Raising a lower bound with T1 and T2 operators, a few at a time: 6 electrons in 5 orbitals of oxaziridine with its C–N bond stretched to 2.20 Å

Oxaziridine (CH₃NO, SMILES C1NO1), with its C–N bond stretched from 1.41 to 2.20 Å. Bond lengths in Å: C–H4 1.07; C–H5 1.08. We keep 6 electrons in 5 delocalized RHF/def2-SVP orbitals, named by their main parts, and freeze the other 18. Filled in the mean field: 1 = σ(C–H4) + σ(C–H5), 2 = σ(C–H4) − σ(C–H5), 3 = π*(C–N). Empty: 4 = σ*(C–H4) + σ*(C–H5), 5 = σ*(C–H4) − σ*(C–H5).

Let a_p and b_p remove an up and a down electron from orbital p, and E_pq = a_p†a_q + b_p†b_q. Then H = Σ h_pq E_pq + ½ Σ (pq|rs) (E_pq E_rs − δ_qr E_ps) is defined by these rounded integrals, with h_pq = h_qp and (pq|rs) = (qp|rs) = (rs|pq). Any others are set to zero. That can drop small repulsion integrals, apart from their mean field, which we add to h. With that and the rounding, this H is only a model of the active space. Energies are in millihartree.
h11 = −2882, h22 = −2637, h33 = −1847, h44 = −1859, h55 = −1798, h12 = 29, h14 = −276, h24 = −18, h25 = −238, h45 = 13
(11|11) = 596, (11|22) = 548, (11|33) = 250, (11|44) = 541, (11|55) = 526, (22|22) = 550, (22|33) = 254, (22|44) = 508, (22|55) = 536, (33|33) = 521, (33|44) = 238, (33|55) = 260, (44|44) = 530, (44|55) = 505, (55|55) = 562
(12|12) = 158, (13|13) = 12, (14|14) = 106, (15|15) = 49, (23|23) = 4, (24|24) = 73, (25|25) = 116, (34|34) = 7, (35|35) = 3, (45|45) = 115
(11|14) = 88, (11|25) = 46, (11|45) = 3, (22|12) = −2, (22|14) = 40, (22|25) = 48, (33|12) = −13, (33|14) = 27, (33|24) = 9, (33|25) = 40, (33|45) = −10, (44|14) = 56, (44|25) = 14, (44|45) = 2, (55|12) = −3, (55|14) = 49, (55|24) = 2, (55|25) = 71
(12|15) = −20, (12|24) = −63, (12|45) = 120, (13|34) = 8, (14|25) = 81, (15|24) = 51, (15|45) = −35, (23|35) = 2, (24|45) = −69, (25|45) = 2

E₀ is the lowest energy of this finite-basis H for 6 electrons with total spin 0. ⟨H⟩ is linear in the moments γ_pq = ⟨E_pq⟩ and Γ(pq|rs) = ⟨E_pq E_rs⟩ − δ_qr γ_ps, the spin-free one- and two-electron reduced density matrices (RDMs). As H is real, we can take the state to be real, with γ_pq = γ_qp and Γ(pq|rs) = Γ(rs|pq) = Γ(qp|sr). Minimizing ⟨H⟩ over all values of the moments that meet a chosen set of necessary conditions is a semidefinite program, and gives a lower bound (the variational 2-RDM method, or bootstrap).

Our operators are the excitations E_pq, the triplet excitations M_pq = √6 b_p†a_q, the singlet pairs S_pq = b_q a_p + b_p a_q, the triplet pairs T_pq = √6 a_q a_p, the hole pairs S† and T†, and c_p = √2 a_p and c†. The square roots only clear fractions. Averaging a state over all directions of its spin leaves γ and Γ unchanged, so we always do so, for trial states too. Then γ and Γ determine the averages of our operators' products, through ⟨a_p†a_q⟩ = γ_pq/2, ⟨a_p†b_r†b_s a_q⟩ = [2Γ(pq|rs) + Γ(ps|rq)]/6 and ⟨a_p†a_r†a_s a_q⟩ = [Γ(pq|rs) − Γ(ps|rq)]/6, and the same with a and b exchanged.

The N-representability conditions that we impose are:
- Sum rules, two for the number of electrons and one for the total spin: Σ γ_pp = 6, Σ_r Γ(pq|rr) = 5γ_pq and Σ_r Γ(pr|rq) = −γ_pq.
- The square O†O has ⟨O†O⟩ ≥ 0 for every real combination O of the operators in a chosen basis, so that their moment matrix ⟨A†B⟩ is positive semidefinite. It has a block for each type of operator, and the constant 1 counts as type E. Complete blocks give the P (S, T), Q (S†, T†) and G (E, M) conditions.

For a cubic operator O, the three-body terms cancel in the anticommutator {O†, O} = O†O + OO†, which we take as its square. So ⟨{O†, O}⟩ ≥ 0 is one more condition on the same moments (Erdahl). Cubic operators in the basis get blocks of their own, with entries ⟨{A†, B}⟩. The blocks Ec and Ma hold the products E_pq c_r (spin 1/2) and M_pq a_r (spin 3/2), and if complete they give the T2 condition. Sc and Ta hold S_pq c_r (spin 1/2) and T_pq a_r (spin 3/2), and give T1. Not all are independent, as S_pq c_r + S_qr c_p + S_rp c_q = 0. As in the T2′ condition, block Ec can also take linear operators L′ and L″, through ⟨(O + L′)†(O + L′) + (O + L″)(O + L″)†⟩ ≥ 0.

This H is small enough to diagonalize, so we do that first. To make a trial state, we take the main kets of the exact lowest state, and optimize and round their amplitudes. This trial state, which we don't normalize, gives an upper bound. In its kets, pq creates the singlet pair a_p†b_q† + a_q†b_p†, and pp creates a_p†b_p†.
ψ = 1000|11 22 33⟩ − 63|11 33 55⟩ − 54|22 33 44⟩ − 47|11 33 44⟩ + 33|12 33 45⟩ − 22|22 33 55⟩ − 11|14 25 33⟩ + 8|33 44 55⟩ − 3|11 22 44⟩ − 3|14 22 33⟩ + |14 33 55⟩
Its energy is U ≈ −9233.598, and its correlation energy, counted from its first ket, is 29. The orbitals hold 1.99, 1.98, 2.00, 0.02 and 0.02 electrons, each rounded separately. By the gap we mean U minus the lower bound, and by a gain or loss a rise or fall of the lower bound. We also use E₀ to judge our progress and decide when to stop.

We start with every linear and quadratic operator in the basis. The bound is then −9234.217.

At each step we look for single operators or small groups that would rule out the current minimizer, and shortlist them, mainly by cheap estimates that use ψ. We try each candidate by solving again, and keep the one that raises the bound most per operator. Those that we show or work through are picked afterwards: the winner, and a sample that favours large gains and violations. Choices are made before rounding, and ties or very near ties are broken arbitrarily. Gains, losses and computed bounds follow from the rounded gaps, so a very small gain or loss shows as zero. Moments, matrix entries, weights and other diagnostics are each rounded from unrounded values, so they can disagree in the last digits, or show as zero when small. Numbers are computed in floating point unless they are called proved. Proved bounds are rounded outwards, and the windows between them come from the printed numbers, as do percentages. By the minimizer we mean the optimal moments, taken near their analytic centre if they aren't unique.

The dual solution is a certificate: it writes ⟨H⟩ as the bound plus nonnegative terms, such as weighted squares. A term's slack is its value in ψ, so the slacks add up to the gap and show where the bound, or ψ, falls short. In a tight certificate, an operator's square can therefore have a large weight only if the operator nearly annihilates ψ. A certificate's split into squares isn't unique, so squares that we quote in different places can come from different splits. If a square averages to −v at the minimizer, forcing it up to zero should raise the bound by about kv²/2, where k is its stiffness. A new operator often gains more than that, since it allows other squares too. One extra solve gives the stiffness of every square: 1/k = gᵀ(∇²Φ)⁻¹g, where g is the gradient of that average with respect to the independent moments, and Φ = −μ Σ log det is the interior-point solver's barrier, summed over the blocks and scalar inequalities, at the central path's point with μ = gap/200.

Step 1. The gap is 0.619. We try 22 candidates, and show 10.
(a) For A = M22a4 and B = M21a5,
⟨{A†, A}⟩ = 3γ22 − 3Γ(22|22) − Γ(22|44) − 2Γ(24|42) = 0.0179
⟨{A†, B}⟩ = Γ(12|54) − Γ(14|52) = −0.0308, ⟨{B†, B}⟩ = 3γ22 − 2Γ(11|22) + Γ(11|55) − Γ(12|21) − Γ(15|51) − 2Γ(22|55) − Γ(25|52) = 0.0452
So O = A + 0.7B has ⟨{O†, O}⟩ = −0.0031, against 0.00026 in ψ.
Adding M21a5 and M22a4 would give the enlarged matrix the lowest eigenvalue −0.0022, whose eigenvector's square has stiffness 150000, which suggests a gain of 0.36. They gain 0.338, though neither helps alone.
(b) The minimizer has γ55 = 0.0160 (0.0151 in ψ) and Γ(45|54) = 0.0033 (0.0054 in ψ; coefficient 115 in ⟨H⟩, counting every term with this moment). For A = S45c2, B = S55c1 and C = S25c4,
⟨{A†, A}⟩ = 4 − 2γ22 − 2γ44 − 2γ55 + Γ(22|44) + Γ(22|55) + 2Γ(44|55) + 2Γ(45|54) = 0.019
⟨{A†, B}⟩ = 2Γ(12|54) = −0.0361, ⟨{B†, B}⟩ = 8 − 4γ11 − 8γ55 + 4Γ(11|55) + 4Γ(55|55) = 0.060
⟨{A†, C}⟩ = −2 + γ22 + γ44 + γ55 − Γ(22|55) + Γ(24|42) − Γ(25|52) − Γ(44|55) − Γ(45|54) = −0.0132, ⟨{B†, C}⟩ = 2Γ(14|52) = 0.0255, ⟨{C†, C}⟩ = 4 − 2γ22 − 2γ44 − 2γ55 + Γ(22|44) + 2Γ(22|55) + 2Γ(25|52) + Γ(44|55) = 0.009
So O = A + B − 0.9C has ⟨{O†, O}⟩ = −0.0081, against 0.00075 in ψ.
Adding S25c4, S45c2 and S55c1 would give eigenvalue −0.0031 and stiffness 76000, so we expect 0.37. They gain 0.351, though none of them helps alone.
(c) For A = M11a5 and B = M12a4,
⟨{A†, A}⟩ = 3γ11 − 3Γ(11|11) − Γ(11|55) − 2Γ(15|51) = 0.0180
⟨{A†, B}⟩ = Γ(12|54) − Γ(14|52) = −0.0308, ⟨{B†, B}⟩ = 3γ11 − 2Γ(11|22) − 2Γ(11|44) − Γ(12|21) − Γ(14|41) + Γ(22|44) − Γ(24|42) = 0.0451
So O = A + 0.7B has ⟨{O†, O}⟩ = −0.0030, against 0.00029 in ψ.
Adding M11a5 and M12a4 would give eigenvalue −0.0021 and stiffness 150000, so we expect 0.33. They gain 0.321, though neither helps alone.
Gains from other candidates: M41a5 and M42a4 → 0.307; M41a5, M42a4 and M51a4 → 0.410; M51a5 and M52a4 → 0.316; S11c5 and S12c4 → 0.160; S14c5 and S44c2 → 0.084; S22c4 and S25c1 → 0.100; S44c1, S45c2 and S55c1 → 0.175.
We keep M21a5 and M22a4. Since M21a5 takes an electron from the nearly empty orbital 5, and its adjoint puts an electron into the nearly full σ(C–H4) + σ(C–H5), both nearly annihilate ψ, and its square averages to only 0.041 there. The new certificate has M21a5 in the square of M22a4 + 0.73 M21a5, with weight 160, and its cross terms with M21a5 supply 235 of the coefficient 240 of Γ(12|54) in ⟨H⟩.

Step 2. The gap is 0.281. We try 23 candidates, and show 9.
Slack in each block or other part of the certificate, leaving out any that rounds to zero: E 0.159, M 0.055, S 0.014, S† 0.022, T† 0.003, Ma 0.028.
The minimizer has Γ(34|43) = −0.0157 (−0.0164 in ψ; coefficient 7 in ⟨H⟩) and Γ(24|42) = −0.0105 (−0.0110 in ψ; coefficient 73 in ⟨H⟩). For A = M33a4, B = M22a4 and C = M21a5,
⟨{A†, A}⟩ = 3γ33 − 3Γ(33|33) − Γ(33|44) − 2Γ(34|43) = 0.00002
⟨{A†, B}⟩ = −Γ(22|33) − 2Γ(23|32) = −0.000079, ⟨{B†, B}⟩ = 3γ22 − 3Γ(22|22) − Γ(22|44) − 2Γ(24|42) = 0.02193
⟨{A†, C}⟩ = 0, ⟨{B†, C}⟩ = Γ(12|54) − Γ(14|52) = −0.02991, ⟨{C†, C}⟩ = 3γ22 − 2Γ(11|22) + Γ(11|55) − Γ(12|21) − Γ(15|51) − 2Γ(22|55) − Γ(25|52) = 0.04079
So O = A + 0.9B + 0.67C has ⟨{O†, O}⟩ = −0.00012, against 0.00014 in ψ.
Adding M33a4 would give eigenvalue −0.000057 and stiffness 290000, so we expect less than 0.001. It gains 0.002.
Other candidates:
add | lowest eigenvector of the enlarged matrix | eigenvalue −v | eigenvector's square in ψ | k | kv²/2 | gain
M11a4 | 0.8 M11a4 − 0.6 M21a5 − 0.2 M22a4 | −0.0021 | 0.00012 | 24000 | 0.053 | 0.035
M12a5, M51a2 | 0.7 M21a5 + 0.6 M12a5 + 0.2 M22a4 − 0.023 M51a2 | −0.0026 | 0.00006 | 20000 | 0.068 | 0.087
M21a2 | 0.8 M22a4 + 0.6 M21a5 + 0.1 M21a2 | −0.000039 | 0.000091 | 270000 | <0.001 | 0.000
M41a4 | 0.8 M22a4 + 0.6 M21a5 + 0.2 M41a4 | −0.00058 | 0.00051 | 160000 | 0.027 | 0.051
M41a5, M52a5 | 0.9 M52a5 − 0.5 M41a5 + … | −0.0020 | 0.00006 | 29000 | 0.058 | 0.040
M51a2 | 0.8 M22a4 + 0.7 M21a5 − 0.012 M51a2 | −0.00035 | 0.00013 | 670000 | 0.041 | 0.055
M54a5 | 0.7 M22a4 − 0.6 M54a5 + 0.4 M21a5 | −0.0011 | 0.00005 | 73000 | 0.044 | 0.031
S44c2, S45c1 | 0.8 S45c1 + 0.5 S44c2 | −0.0015 | 0.00015 | 59000 | 0.066 | 0.045
We keep M51a2. The new certificate has M51a2 in the square of M22a4 + 0.81 M21a5 − 0.009 M51a2, with weight 161.

Step 3. The gap is 0.226. We try 22 candidates, and show 8.
The minimizer has γ25 = 0.013 (0.000 in ψ; coefficient −476 in ⟨H⟩) and Γ(12|51) = −0.013 (0.000 in ψ; coefficient −40 in ⟨H⟩). For A = M22a4, B = M21a5 and C = M51a5,
⟨{A†, A}⟩ = 3γ22 − 3Γ(22|22) − Γ(22|44) − 2Γ(24|42) = 0.02184
⟨{A†, B}⟩ = Γ(12|54) − Γ(14|52) = −0.02981, ⟨{B†, B}⟩ = 3γ22 − 2Γ(11|22) + Γ(11|55) − Γ(12|21) − Γ(15|51) − 2Γ(22|55) − Γ(25|52) = 0.0411
⟨{A†, C}⟩ = 0, ⟨{B†, C}⟩ = 3γ25 − 2Γ(11|25) − Γ(12|51) − 3Γ(25|55) = 0.0059, ⟨{C†, C}⟩ = 3γ55 − Γ(11|55) − 2Γ(15|51) − 3Γ(55|55) = 0.022
So O = A + 0.7B − 0.2C has ⟨{O†, O}⟩ = −0.00053, against 0.00088 in ψ.
Adding M51a5 would give eigenvalue −0.00054 and stiffness 160000, so we expect 0.023. It gains 0.051.
Other candidates:
add | eigenvector | −v | in ψ | k | kv²/2 | gain
M11a4 | 0.8 M11a4 − 0.6 M21a5 − 0.2 M22a4 + … | −0.0019 | 0.00005 | 17000 | 0.031 | 0.027
M11a4, M12a5, M41a4 | 0.7 M21a5 − 0.5 M11a4 + 0.4 M12a5 + 0.2 M22a4 + … | −0.0030 | 0.00031 | 13000 | 0.059 | 0.110
M11a4, M12a5, M51a5 | 0.7 M21a5 − 0.5 M11a4 + 0.4 M12a5 + 0.2 M22a4 + … | −0.0029 | 0.00024 | 13000 | 0.055 | 0.104
M12a5 | 0.7 M21a5 + 0.7 M12a5 + 0.2 M22a4 + … | −0.0018 | 0.00007 | 17000 | 0.028 | 0.032
M41a4 | 0.7 M22a4 + 0.6 M21a5 + 0.2 M41a4 + … | −0.00079 | 0.00058 | 130000 | 0.041 | 0.072
M52a4 | 0.8 M22a4 + 0.6 M21a5 + 0.1 M52a4 + … | −0.00059 | 0.00041 | 140000 | 0.024 | 0.051
S12c5, S22c4 | 0.8 S12c5 + 0.5 S22c4 | −0.0012 | 0.00016 | 41000 | 0.030 | 0.022
We keep M41a4.

Step 4. The gap is 0.154. We try 22 candidates, and show 8.
Slack by part: E 0.095, M 0.025, S 0.010, S† 0.014, T† 0.001, Ma 0.009.
For A = M12a5, B = M21a5 and C = M51a2,
⟨{A†, A}⟩ = 3γ11 − 2Γ(11|22) − 2Γ(11|55) − Γ(12|21) − Γ(15|51) + Γ(22|55) − Γ(25|52) = 0.0142
⟨{A†, B}⟩ = −3Γ(12|12) = −0.0238, ⟨{B†, B}⟩ = 3γ22 − 2Γ(11|22) + Γ(11|55) − Γ(12|21) − Γ(15|51) − 2Γ(22|55) − Γ(25|52) = 0.0396
⟨{A†, C}⟩ = 3Γ(15|15) = −0.140, ⟨{B†, C}⟩ = −3Γ(25|25) = 0.377, ⟨{C†, C}⟩ = 3γ55 + Γ(11|22) − 2Γ(11|55) − Γ(12|21) − Γ(15|51) − 2Γ(22|55) − Γ(25|52) = 5.91
So O = A + 0.9B − 0.03C has ⟨{O†, O}⟩ = −0.0032, against 0.00019 in ψ.
Adding M12a5 would give eigenvalue −0.0021 and stiffness 15000, so we expect 0.033. It gains 0.032.
Other candidates:
add | eigenvector | −v | in ψ | k | kv²/2 | gain
M11a4 | 0.8 M11a4 − 0.6 M21a5 − 0.2 M22a4 − 0.07 M41a4 + … | −0.0023 | 0.00003 | 17000 | 0.045 | 0.033
M42a5 | 0.7 M22a4 + 0.6 M21a5 + 0.4 M41a4 + 0.3 M42a5 + … | −0.00023 | 0.00023 | 68000 | 0.002 | 0.004
M54a5 | 0.7 M22a4 − 0.6 M54a5 + 0.4 M21a5 + 0.05 M41a4 + … | −0.0012 | 0.00002 | 52000 | 0.037 | 0.031
S12c5, S22c4 | 0.8 S12c5 + 0.5 S22c4 | −0.0015 | 0.00015 | 38000 | 0.043 | 0.029
S24c5, S45c2, S55c1 | 0.6 S45c2 − 0.6 S24c5 + 0.5 S55c1 | −0.0026 | 0.00011 | 9000 | 0.030 | 0.027
S44c2, S45c1 | 0.8 S45c1 + 0.5 S44c2 | −0.0013 | 0.00014 | 40000 | 0.034 | 0.027
S45c2, S55c1 | 0.8 S45c2 + 0.5 S55c1 | −0.0014 | 0.00013 | 36000 | 0.035 | 0.026
We keep M11a4.

Step 5. The gap is 0.121. We try 23 candidates, and show 9.
Terms with most slack, taking at most one from each block: the square of E24 + 0.8 E15 − 0.26 E12 − 0.24 E45 + … with weight 240 has 0.036.
The minimizer has Γ(11|14) = −0.0076 (−0.0060 in ψ; coefficient 176 in ⟨H⟩) and Γ(22|25) = 0.0020 (0.0003 in ψ; coefficient 96 in ⟨H⟩). For A = M11a4, B = M41a4, C = M22a4 and D = M52a4,
⟨{A†, A}⟩ = 3γ11 − 3Γ(11|11) − Γ(11|44) − 2Γ(14|41) = 0.01304
⟨{A†, B}⟩ = 3γ14 − 3Γ(11|14) − 3Γ(14|44) = 0.00007, ⟨{B†, B}⟩ = 3γ44 − Γ(11|44) − 2Γ(14|41) − 3Γ(44|44) = 0.01316
⟨{A†, C}⟩ = −Γ(11|22) − 2Γ(12|21) = −0.01719, ⟨{B†, C}⟩ = −2Γ(12|24) − Γ(14|22) = −0.00004, ⟨{C†, C}⟩ = 3γ22 − 3Γ(22|22) − Γ(22|44) − 2Γ(24|42) = 0.02266
⟨{A†, D}⟩ = −Γ(11|25) − 2Γ(12|51) = 0.00115, ⟨{B†, D}⟩ = −2Γ(12|54) − Γ(14|52) = 0.02318, ⟨{C†, D}⟩ = 3γ25 − 3Γ(22|25) − Γ(24|45) − 2Γ(25|44) = −0.00247, ⟨{D†, D}⟩ = 3γ55 + Γ(22|44) − 2Γ(22|55) − Γ(24|42) − Γ(25|52) − 2Γ(44|55) − Γ(45|54) = 0.0416
So O = A − 0.9B + 0.8C + 0.5D has ⟨{O†, O}⟩ = −0.00066, against 0.00010 in ψ.
Adding M52a4 would give eigenvalue −0.00029 and stiffness 29000, so we expect 0.001. It gains 0.002.
Other candidates:
add | eigenvector | −v | in ψ | k | kv²/2 | gain
M12a5 | 0.8 M12a5 − 0.5 M22a4 + 0.3 M21a5 − 0.08 M11a4 + … | −0.00024 | 0.000033 | 24000 | 0.001 | 0.005
M12a5, M21a2 | 0.6 M21a2 + 0.6 M21a5 + 0.6 M12a5 − 0.1 M11a4 + … | −0.00058 | 0.000044 | 17000 | 0.003 | 0.008
M12a5, M42a5, M52a4, M54a5 | 0.6 M54a5 + 0.4 M22a4 + 0.4 M52a4 + 0.4 M42a5 + … | −0.0011 | 0.00011 | 19000 | 0.011 | 0.040
M12a5, M51a5, M52a4 | 0.6 M12a5 − 0.5 M51a5 − 0.4 M52a4 + 0.3 M21a5 + … | −0.00081 | 0.000068 | 25000 | 0.008 | 0.021
M21a2 | 0.6 M21a2 + 0.6 M21a5 + 0.5 M22a4 − 0.3 M11a4 + … | −0.00037 | 0.000030 | 9200 | 0.001 | 0.002
M32a3 | M32a3 + 0.05 M22a4 + 0.03 M21a5 + … | −0.000056 | <0.0000001 | 250000 | <0.001 | 0.002
M42a5, M52a4, M54a5 | 0.6 M54a5 + 0.4 M52a4 + 0.4 M42a5 + 0.4 M22a4 + … | −0.0010 | 0.00015 | 18000 | 0.009 | 0.018
S15c2, S25c1, S45c2, S55c1 | 0.7 S15c2 − 0.6 S45c2 − 0.4 S55c1 − 0.3 S25c1 | −0.00063 | 0.000078 | 11000 | 0.002 | 0.003
We keep M12a5, M42a5, M52a4 and M54a5. Since M52a4 takes an electron from the nearly empty orbital 4, and its adjoint takes an electron from the nearly empty orbital 5, both nearly annihilate ψ, and its square averages to only 0.041 there. The new certificate has M52a4 in the square of M41a4 − 0.73 M52a4 − 0.28 M42a5 − 0.18 M54a5 + …, with weight 101, and its cross terms with M52a4 supply 146 of the coefficient 162 of Γ(14|52) in ⟨H⟩.

Step 6. The gap is 0.081. We try 24 candidates, and show 9.
(a) The minimizer has Γ(11|44) = 0.0144 (0.0149 in ψ). For A = S15c4 and B = S45c1,
⟨{A†, A}⟩ = 4 − 2γ11 − 2γ44 − 2γ55 + Γ(11|44) + 2Γ(11|55) + 2Γ(15|51) + Γ(44|55) = 0.00200
⟨{A†, B}⟩ = −2 + γ11 + γ44 + γ55 − Γ(11|55) + Γ(14|41) − Γ(15|51) − Γ(44|55) − Γ(45|54) = −0.00704, ⟨{B†, B}⟩ = 4 − 2γ11 − 2γ44 − 2γ55 + Γ(11|44) + Γ(11|55) + 2Γ(44|55) + 2Γ(45|54) = 0.0233
So O = A + 0.3B has ⟨{O†, O}⟩ = −0.00013, against 0.000038 in ψ.
Adding S15c4 and S45c1 would give eigenvalue −0.00011 and stiffness 580000, so we expect 0.004. They gain 0.005, though neither helps alone.
(b) For A = M11a2 and B = M41a5,
⟨{A†, A}⟩ = 3γ11 − 3Γ(11|11) − Γ(11|22) − 2Γ(12|21) = 0.00102
⟨{A†, B}⟩ = −Γ(12|54) − 2Γ(14|52) = −0.00720, ⟨{B†, B}⟩ = 3γ44 − 2Γ(11|44) + Γ(11|55) − Γ(14|41) − Γ(15|51) − 2Γ(44|55) − Γ(45|54) = 0.0414
So O = A + 0.2B has ⟨{O†, O}⟩ = −0.00020, against 0.000074 in ψ.
Adding M11a2 and M41a5 would give eigenvalue −0.00026 and stiffness 54000, so we expect 0.002. They gain 0.007, and separately they gain 0.001 and 0.001.
(c) The minimizer has Γ(15|24) = −0.0463 (−0.0437 in ψ; coefficient 102 in ⟨H⟩). For A = S45c3 and B = S12c3,
⟨{A†, A}⟩ = 4 − 2γ33 − 2γ44 − 2γ55 + Γ(33|44) + Γ(33|55) + 2Γ(44|55) + 2Γ(45|54) = 0.023833
⟨{A†, B}⟩ = 2Γ(14|25) + 2Γ(15|24) = −0.30769, ⟨{B†, B}⟩ = 4 − 2γ11 − 2γ22 − 2γ33 + 2Γ(11|22) + Γ(11|33) + 2Γ(12|21) + Γ(22|33) = 3.961
So O = A + 0.078B has ⟨{O†, O}⟩ = −0.000068, against 0.000024 in ψ.
Adding S12c3 and S45c3 would give eigenvalue −0.000068 and stiffness 1500000, so we expect 0.003. They gain 0.003, though neither helps alone.
Gains from other candidates: M11a2, M12a4 and M41a5 → 0.013; M11a2, M41a2 and M41a5 → 0.016; M21a2 → 0.006; M24a5 → 0.016; M51a5 → 0.006; S14c5 and S15c4 → 0.005.
We keep M24a5. To see why M42a5 and M24a5 go together, note that (M42a5)†|11 33 44⟩ = −(M24a5)†|11 22 33⟩. These kets have amplitudes −47 and 1000 in ψ, so they cancel in the adjoint of M42a5 − 0.047 M24a5. Its square averages to 0.0028 in ψ, against 0.016 for M42a5 alone. The new certificate has M24a5 in the square of M42a5 + 0.96 M22a4 − 0.74 M54a5 − 0.03 M24a5 + …, with weight 69.

Step 7. The gap is 0.065. We try 24 candidates, and show 9.
Slack by part: E 0.030, M 0.015, S 0.007, S† 0.006, T† 0.001, Ma 0.006.
add | eigenvector | −v | in ψ | k | kv²/2 | gain
M21a2 | 0.7 M21a2 − 0.6 M12a5 − 0.3 M11a4 + 0.2 M22a4 + … | −0.00024 | 0.000009 | 74000 | 0.002 | 0.006
M21a4 | 0.5 M21a5 − 0.4 M11a4 + 0.4 M42a5 + 0.019 M21a4 + … | −0.0000055 | 0.000014 | 6600000 | <0.001 | 0.000
M22a5 | 0.5 M42a5 + 0.5 M52a4 + 0.4 M21a5 − 0.02 M22a5 + … | −0.0000055 | 0.000018 | 6900000 | <0.001 | 0.000
M22a5, M44a5 | 0.8 M44a5 + 0.4 M42a5 + 0.3 M52a4 − 0.3 M41a4 + … | −0.00022 | 0.000042 | 9700 | <0.001 | 0.003
M31a3 | 0.8 M41a4 + 0.5 M31a3 − 0.4 M52a4 + 0.2 M42a5 + … | −0.000029 | 0.000011 | 2800000 | 0.001 | 0.002
M33a5 | 0.7 M12a5 + 0.6 M21a5 − 0.4 M33a5 − 0.3 M54a5 + … | −0.000010 | 0.0000037 | 620000 | <0.001 | 0.000
M51a5 | 0.6 M51a5 + 0.6 M12a5 + 0.4 M52a4 + 0.3 M11a4 + … | −0.00021 | 0.000019 | 94000 | 0.002 | 0.006
S12c3, S45c3 | S45c3 + 0.08 S12c3 | −0.000048 | 0.000021 | 1500000 | 0.002 | 0.002
S14c2, S15c4, S24c1 | 0.9 S24c1 − 0.4 S14c2 + 0.2 S15c4 | −0.00021 | 0.000075 | 290000 | 0.006 | 0.008
We keep M21a2, which takes two electrons from σ(C–H4) + σ(C–H5) and σ(C–H4) − σ(C–H5) and puts one into σ(C–H4) − σ(C–H5).

With 11 operators added, the bound is −9233.657 and the gap is 0.059. We stop here, because little is left to gain in this way.

To judge what completing one block would gain, we can add up kv²/2 over the negative eigenvectors that it would have at the last minimizer:
block | lowest eigenvalue | Σ kv²/2 | gain
Ec | −0.00086 | 0.047 | 0.046
Ma | −0.00033 | 0.008 | 0.027
Sc | −0.00034 | 0.005 | 0.026
Ta | 0 | 0 | 0.000
Completing every cubic block would leave a gap of 0.013.

To see which of the first 6 choices still matter, we take each out of the final basis in turn:
operators | gain when added | loss if removed now
M21a5, M22a4 | 0.338 | 0.058
M51a2 | 0.055 | 0.004
M41a4 | 0.072 | 0.009
M11a4 | 0.033 | 0.003
M12a5, M42a5, M52a4, M54a5 | 0.040 | 0.060
M24a5 | 0.016 | 0.016

Call an orbital full if it holds over 1.5 electrons in ψ, empty if under 0.5, and otherwise half-full. This is what the bound loses when a whole class of operators is taken out of the basis, leaving aside the constant and any linear operators:
block | takes electrons from | puts them into | operators | loss
Ma | empty, full | full | 4 | 0.201
Ma | full, full | full | 1 | 0.006
Ma | empty, empty | full | 1 | 0.016
Ma | empty, full | empty | 3 | 0.064
Ma | full, full | empty | 1 | 0.004
Ma | empty, empty | empty | 1 | 0.018

The sum-of-squares certificate for the conditions that we chose, rounded to rational numbers and verified in exact arithmetic, proves E₀ ≥ −9233.658. These are some of its main squares:
weight | operator | slack
348 | E14 + 0.42 E25 + 0.08 E52 − 0.28 + … | 0.022
155 | M41a4 − 0.5 M52a4 + 0.38 M22a4 + 0.26 M42a5 + … | 0.003
134 | M54a5 + 0.52 M21a5 − 0.43 M11a4 + 0.23 M22a4 + … | 0.001
100 | M11a4 + 0.68 M22a4 − 0.54 M21a2 − 0.34 M42a5 + … | 0.0002
80 | M42a5 + 0.36 M52a4 + 0.25 M22a4 + 0.23 M21a2 + … | 0.001
31 | M12a5 + 0.91 M21a5 − 0.3 M21a2 + 0.09 M52a4 + … | 0.0004
Note that E14|12 33 45⟩ = −E52|11 22 33⟩ and E14|14 25 33⟩ = 2 E52|11 22 33⟩. In ψ, |12 33 45⟩, |14 25 33⟩ and |11 22 33⟩ have amplitudes 33, −11 and 1000, so they cancel in E14 + 0.055 E52. Its square averages to 0.0058 in ψ, against 0.012 for E14 alone.

With the trial state, we have proved −9233.658 ≤ E₀ ≤ −9233.598, a window of 0.060, or 0.21% of ψ's correlation energy. Our earlier diagonalization gave E₀ ≈ −9233.611, so the lower bound is off by 0.047 and the upper by 0.013.